Temple's bound with a proved gap for a 12-site piece of the triangular lattice in the Hubbard model

The sites, with one orbital each, lie on a triangular grid:

   1       2
 3   4   5   6   7
   8   9      10
    11  12

The 19 nearest-neighbour bonds are 3–4–5–6–7, 8–9, 11–12, 1–3, 1–4, 2–5, 2–6, 3–8, 4–8, 4–9, 5–9, 6–10, 7–10, 8–11, 9–11 and 9–12. The Hamiltonian is H = −t Σ hᵢⱼ + U Σ nᵢ↑nᵢ↓, where hᵢⱼ = Σσ (c†ᵢσ cⱼσ + h.c.) hops along a bond. Here t = −1 and U = 0.5, so energies are in units of |t|.

With six electrons and total spin 0, this finite lattice model has 15,730 multiplets, with energies E₀ ≤ E₁ ≤ …. We bound E₀ from both sides, using only products of the Hamiltonian with vectors.

Bounds are rounded outwards: lower ones (including Temple's ρ) down, and upper ones (the mean energies) up. Differences and percentages come from the printed numbers.

Temple's inequality says that a state with mean energy m and variance σ² gives E₀ ≥ m − σ²/(ρ − m), provided that m < ρ ≤ E₁. It follows from ⟨(H − E₀)(H − ρ)⟩ ≥ 0. A Ritz value for E₁ is an upper bound, so it can't serve as ρ. But the repulsion is positive, so no level Eⱼ falls as U grows, and at U = 0 all are known. The one-electron levels are −2.1196, −1.7321, −1.6369, −1.3760, −1 (twice), −0.1258, 0, 1.0912, 1.7321, 2.4874 and 3.6798. Listing their occupations from the lowest up, the free singlets begin:

level | occupations | energy
E₀ | 222 | −10.9772
E₁ | 2211 | −10.7163
E₂ | 2121 | −10.6211
E₃ | 2202 | −10.4554
E₄ | 2112 | −10.3602
E₅–E₆ | 22101, 221001 | −10.3403
E₇ | 2022 | −10.2650

The free E₁ gives ρ = −10.717, but at U = 0.5 the best trial state has m = −10.472821, which is above it. So start from E₇ ≥ −10.266 and raise U in steps, with the start and the steps planned from the numerical low spectrum up to the final U. Eⱼ ≥ x means that at most j levels lie below x, so finding i of them in a window under x leaves at most j − i below the window, there and at all larger U. Residuals verify each value to 10⁻⁴ (0.4 s in all, without the planning).

U | known | eigenvalues found below that | conclusion
0.05 | E₇ ≥ −10.266 | −10.2874, −10.2959, −10.3165 | E₄ ≥ −10.317
0.1 | E₄ ≥ −10.317 | −10.3493 | E₃ ≥ −10.350
0.3 | E₃ ≥ −10.350 | −10.3715, −10.3940 | E₁ ≥ −10.395

So ρ = −10.395 is valid at U = 0.5, whereas such a chain from E₃ or E₄ is estimated to end near −10.50 or −10.45. The trial states are Lanczos vectors grown from the free ground singlet, which has Σ⟨nᵢ↑nᵢ↓⟩ = 2×0.0210 + 0.0005 + 2×0.0514 + 2×0.2629 + 0.1425 + 0.1324 + 2×0.0025 + 0.1353 = 1.0863, and so m ≈ −10.9772 + 0.5×1.0863. The tridiagonal matrix begins with −10.43, −4.71, −3.84, −3.57, −0.48 on its diagonal and 0.37, 3.01, 3.23, 3.99 beside it. Lehmann's bound is Temple's for the vector of the same Krylov space that makes it highest. Widths are shares of the 0.0389 that m gains in all.

Lanczos steps | m ≥ E₀ | σ² | ρ − m | Temple | width | Lehmann | width
0 | −10.4339 | 0.137 | 0.0389 | −14.0 | 9167% | −14.0 | 9167%
1 | −10.4577 | 0.0374 | 0.0627 | −11.06 | 1548% | −10.94 | 1240%
2 | −10.465 | 0.0152 | 0.070 | −10.69 | 578% | −10.61 | 373%
3 | −10.4682 | 0.0103 | 0.0732 | −10.61 | 365% | −10.538 | 179%
4 | −10.469 | 0.00794 | 0.074 | −10.58 | 285% | −10.511 | 108%
6 | −10.471 | 0.00346 | 0.076 | −10.517 | 118% | −10.487 | 41%
8 | −10.4723 | 0.00163 | 0.0773 | −10.494 | 56% | −10.4791 | 17%
10 | −10.4726 | 0.000501 | 0.0776 | −10.4791 | 17% | −10.4752 | 6.7%
12 | −10.47273 | 0.000174 | 0.07773 | −10.4750 | 5.8% | −10.47359 | 2.2%
15 | −10.472792 | 0.0000582 | 0.077792 | −10.47355 | 1.9% | −10.47304 | 0.64%
20 | −10.472821 | 0.0000136 | 0.077821 | −10.47300 | 0.46% | −10.472869 | 0.12%

Taking E₀ ≈ −10.472821, after three steps the upper bound is off by 0.0046 and Temple's by 0.14. The inequality allows the admixed states to sit at ρ, 0.0778 above E₀, while their typical excitation energy σ²/(m − E₀) is 0.0103/0.0046 ≈ 2.2. The numerical E₁ ≈ −10.221 in place of ρ would narrow Temple's last bracket by a factor of 3.24. Temple's last bound is −10.47300, and Lehmann's best gives −10.472869 ≤ E₀ ≤ −10.472821. This singlet is nondegenerate, with the next at least 0.077821 higher.